Adding strictly correlated electrons to 9 sites of a square lattice

A finite lattice model has any number of electrons, at most one per site. The sites are A (0,0), B (1,0), C (5,0), D (6,0), E (5,1), F (7,1), G (4,2), H (5,2), J (6,2):

  A B       C D
            E   F
          G H J

The gate-screened pair energy 200(1/r − 1/√(r² + 9)) is rounded to w = 137, 81, 45, 36, 22, 17, 13, 10, 9, 8, 6, 5, 5, 4, 3, 3, 2 at squared distances r² = 1, 2, 4, 5, 8, 10, 13, 16, 17, 20, 25, 26, 29, 36, 37, 40, 50. For 0 ≤ x ≤ 0.7 the mean occupations are ρ = A x, B 0.1 + x, C 0.4, D 0.4, E 0.5, F 0.6, G 0.3 + x, H 0.5, J 0.6. A plan is a mixture of configurations (lists of occupied sites) with these means, and V(x) is the least mean repulsion of any plan.

The pair energies are
    B  C   D   E  F  G   H   J
A 137  6   4   5  2  8   5   3
B     10   6   9  3 13   8   5
C        137 137 36 36  45  36
D             81 81 22  36  45
E                45 81 137  81
F                   17  36  81
G                      137  45
H                          137

Lower bounds. For a potential u on the sites, let c be the least of repulsion minus summed u over the 512 configurations. Averaging over a plan gives V(x) ≥ c + Σ u_i ρ_i(x), a line of slope u_A + u_B + u_G. Each u below is optimal at the stated x, and a configuration that attains c is in brackets.
1. At x = 0, u = (12, 20, 142, 148, 243, 143, 148, 253, 237) has c = 219 − 640 = −421 (ADEJ) and Σuρ = 638.4 + 180x, so V ≥ 217.4 + 180x.
2. At x = 0.7, u = (157, 170, 143, 158, 257, 148, 225, 323, 246) has c = 545 − 1213 = −668 (ABDEGJ) and Σuρ = 731.3 + 552x, so V ≥ 63.3 + 552x.
3. Lines 1 and 2 cross at x ≈ 0.41, where u = (21, 34, 152, 154, 252, 146, 203, 304, 243) has c = 328 − 826 = −498 (ACFGH) and Σuρ = 698.1 + 258x, so V ≥ 200.1 + 258x.
4. Lines 1 and 3 cross at x ≈ 0.22, where u = (18, 26, 146, 150, 246, 145, 195, 297, 240) has c = 130 − 606 = −476 (ACFH) and Σuρ = 682 + 239x, so V ≥ 206 + 239x.
5. Lines 2 and 3 cross at x ≈ 0.47, where u = (149, 162, 152, 154, 252, 146, 203, 304, 243) has c = 386 − 1012 = −626 (ABDHJ) and Σuρ = 710.9 + 514x, so V ≥ 84.9 + 514x.
6. Lines 1 and 4 cross at x ≈ 0.19, where u = (13, 21, 143, 148, 243, 143, 149, 253, 237) has c = 130 − 552 = −422 (ACFH) and Σuρ = 639.2 + 183x, so V ≥ 217.2 + 183x.
7. Lines 3 and 4 cross at x ≈ 0.31, where u = (20, 32, 151, 153, 251, 146, 201, 302, 243) has c = 375 − 868 = −493 (ADEGJ) and Σuρ = 695 + 253x, so V ≥ 202 + 253x.
8. Lines 2 and 5 cross at x ≈ 0.57, where u = (155, 168, 156, 156, 255, 148, 208, 306, 246) has c = 288 − 933 = −645 (ABCFH) and Σuρ = 720.9 + 531x, so V ≥ 75.9 + 531x.
9. Lines 4 and 7 cross at x ≈ 0.29, where u = (20, 28, 148, 152, 248, 145, 197, 299, 240) has c = 130 − 612 = −482 (ACFH) and Σuρ = 686.4 + 245x, so V ≥ 204.4 + 245x.
10. Lines 3 and 7 cross at x = 0.38, where u = (21, 33, 151, 153, 251, 146, 202, 303, 243) has c = 328 − 823 = −495 (ACFGH) and Σuρ = 695.9 + 256x, so V ≥ 200.9 + 256x.
11. Lines 5 and 8 cross at x ≈ 0.53, where u = (150, 163, 153, 154, 252, 146, 203, 303, 243) has c = 288 − 915 = −627 (ABCFH) and Σuρ = 710.9 + 516x, so V ≥ 83.9 + 516x.

Upper bounds. At both ends, and wherever the highest line changes, a plan attains it:
x = 0: 0.4 CFH + 0.2 DEJ + 0.2 EFGJ + 0.1 BDHJ + 0.1 DEGJ costs 0.4·117 + 0.2·207 + 0.2·350 + 0.1·237 + 0.1·355 = 217.4.
Lines 1 and 6, x = 0.2/3 = 1/15: 0.4 CFH + 0.2 EFGJ + 1/6 DEGJ + 0.1 BDHJ + 1/15 ADEJ + 1/15 BDEJ costs 0.4·117 + 0.2·350 + (1/6)·355 + 0.1·237 + (1/15)·219 + (1/15)·227 = 229.4.
Lines 6 and 4, x = 11.2/56 = 0.2: 0.3 DEGJ + 0.2 ACFH + 0.2 BCFH + 0.2 EFGJ + 0.1 BDHJ costs 0.3·355 + 0.2·130 + 0.2·138 + 0.2·350 + 0.1·237 = 253.8.
Lines 4 and 9, x = 1.6/6 = 4/15: 0.3 DEGJ + 4/15 BCFH + 0.2 AEFGJ + 0.1 BDHJ + 1/15 ACFH + 1/15 CFGH costs 0.3·355 + (4/15)·138 + 0.2·368 + 0.1·237 + (1/15)·130 + (1/15)·307 = 4046/15.
Lines 9 and 7, x = 2.4/8 = 0.3: 0.3 BCFH + 0.2 AEFGJ + 0.2 DEGJ + 0.1 ADEGJ + 0.1 BDHJ + 0.1 CFGH costs 0.3·138 + 0.2·368 + 0.2·355 + 0.1·375 + 0.1·237 + 0.1·307 = 277.9.
Lines 7 and 10, x = 1.1/3 = 11/30: 0.3 ADEGJ + 7/30 BCFH + 1/6 CFGH + 2/15 BEFGJ + 0.1 BDHJ + 1/15 AEFGJ costs 0.3·375 + (7/30)·138 + (1/6)·307 + (2/15)·380 + 0.1·237 + (1/15)·368 = 8843/30.
Lines 10 and 3, x = 0.8/2 = 0.4: 0.3 ADEGJ + 0.2 BCFH + 0.2 BEFGJ + 0.1 ACFGH + 0.1 BDHJ + 0.1 CFGH costs 0.3·375 + 0.2·138 + 0.2·380 + 0.1·328 + 0.1·237 + 0.1·307 = 303.3.
Lines 3 and 5, x = 115.2/256 = 0.45: 0.3 ADEGJ + 0.2 BEFGJ + 0.15 ACFGH + 0.15 BCFH + 0.1 BCFGH + 0.1 BDHJ costs 0.3·375 + 0.2·380 + 0.15·328 + 0.15·138 + 0.1·341 + 0.1·237 = 316.2.
Lines 5 and 11, x = 1/2 = 0.5: 0.3 ADEGJ + 0.2 BCFGH + 0.2 BEFGJ + 0.1 ABDHJ + 0.1 ACFGH + 0.1 BCFH costs 0.3·375 + 0.2·341 + 0.2·380 + 0.1·386 + 0.1·328 + 0.1·138 = 341.9.
Lines 11 and 8, x = 8/15: 0.3 ADEGJ + 4/15 BCFGH + 0.2 BEFGJ + 0.1 ABDHJ + 1/15 ABCFH + 1/15 ACFGH costs 0.3·375 + (4/15)·341 + 0.2·380 + 0.1·386 + (1/15)·288 + (1/15)·328 = 359.1.
Lines 8 and 2, x = 12.6/21 = 0.6: 0.4 BCFGH + 0.3 ADEGJ + 0.2 ABEFGJ + 0.1 ABDHJ costs 0.4·341 + 0.3·375 + 0.2·535 + 0.1·386 = 394.5.
x = 0.7: 0.3 ABDEGJ + 0.2 ABEFGJ + 0.2 ACFGH + 0.2 BCFGH + 0.1 BDGHJ costs 0.3·545 + 0.2·535 + 0.2·328 + 0.2·341 + 0.1·454 = 449.7.
Mixing neighbouring plans attains it in between, so V is exact throughout. Its greatest sag below its end-to-end chord is 50.54, and relative to that the largest gap was 30% with 2 lines, 7.8% with 3 or 4, 1.3% with 5 to 7, 0.23% with 8 and 0.12% with 9 or 10.

At a kink two potentials are optimal, so their difference stops a combination of counts n from fluctuating:
x | slope | in every optimal plan
1/15 | 180 → 183 | n(ABCG) = 1
0.2 | 183 → 239 | 46n(G) + 44n(H) + 5n(AB) + 3n(CEJ) + 2n(DF) = 54, and also n(GH) = 1
4/15 | 239 → 245 | n(ABCDEGH) = 3
0.3 | 245 → 253 | 4n(BG) + 3n(CEHJ) + n(DF) = 11, and also n(BG) = 1
11/30 | 253 → 256 | n(ABGH) = 2
0.4 | 256 → 258 | n(BCDEGH) = 3
0.45 | 258 → 514 | n(AB) = 1
0.5 | 514 → 516 | n(ABC) − n(H) = 1
8/15 | 516 → 531 | 5n(ABG) + 3n(CEHJ) + 2n(DF) = 18, and also n(ABG) = 2
0.6 | 531 → 552 | 17n(GH) + 2n(ABDE) − 13n(C) = 23, and also n(ABCDEGH) = 4
For any bias b between 258 and 514, V(x) − bx is least at x = 0.45. Of the slope's overall rise of 372, the kinks where the total number is sharp carry 56 at x = 0.2 (four electrons) and 15 at x = 8/15 (five electrons).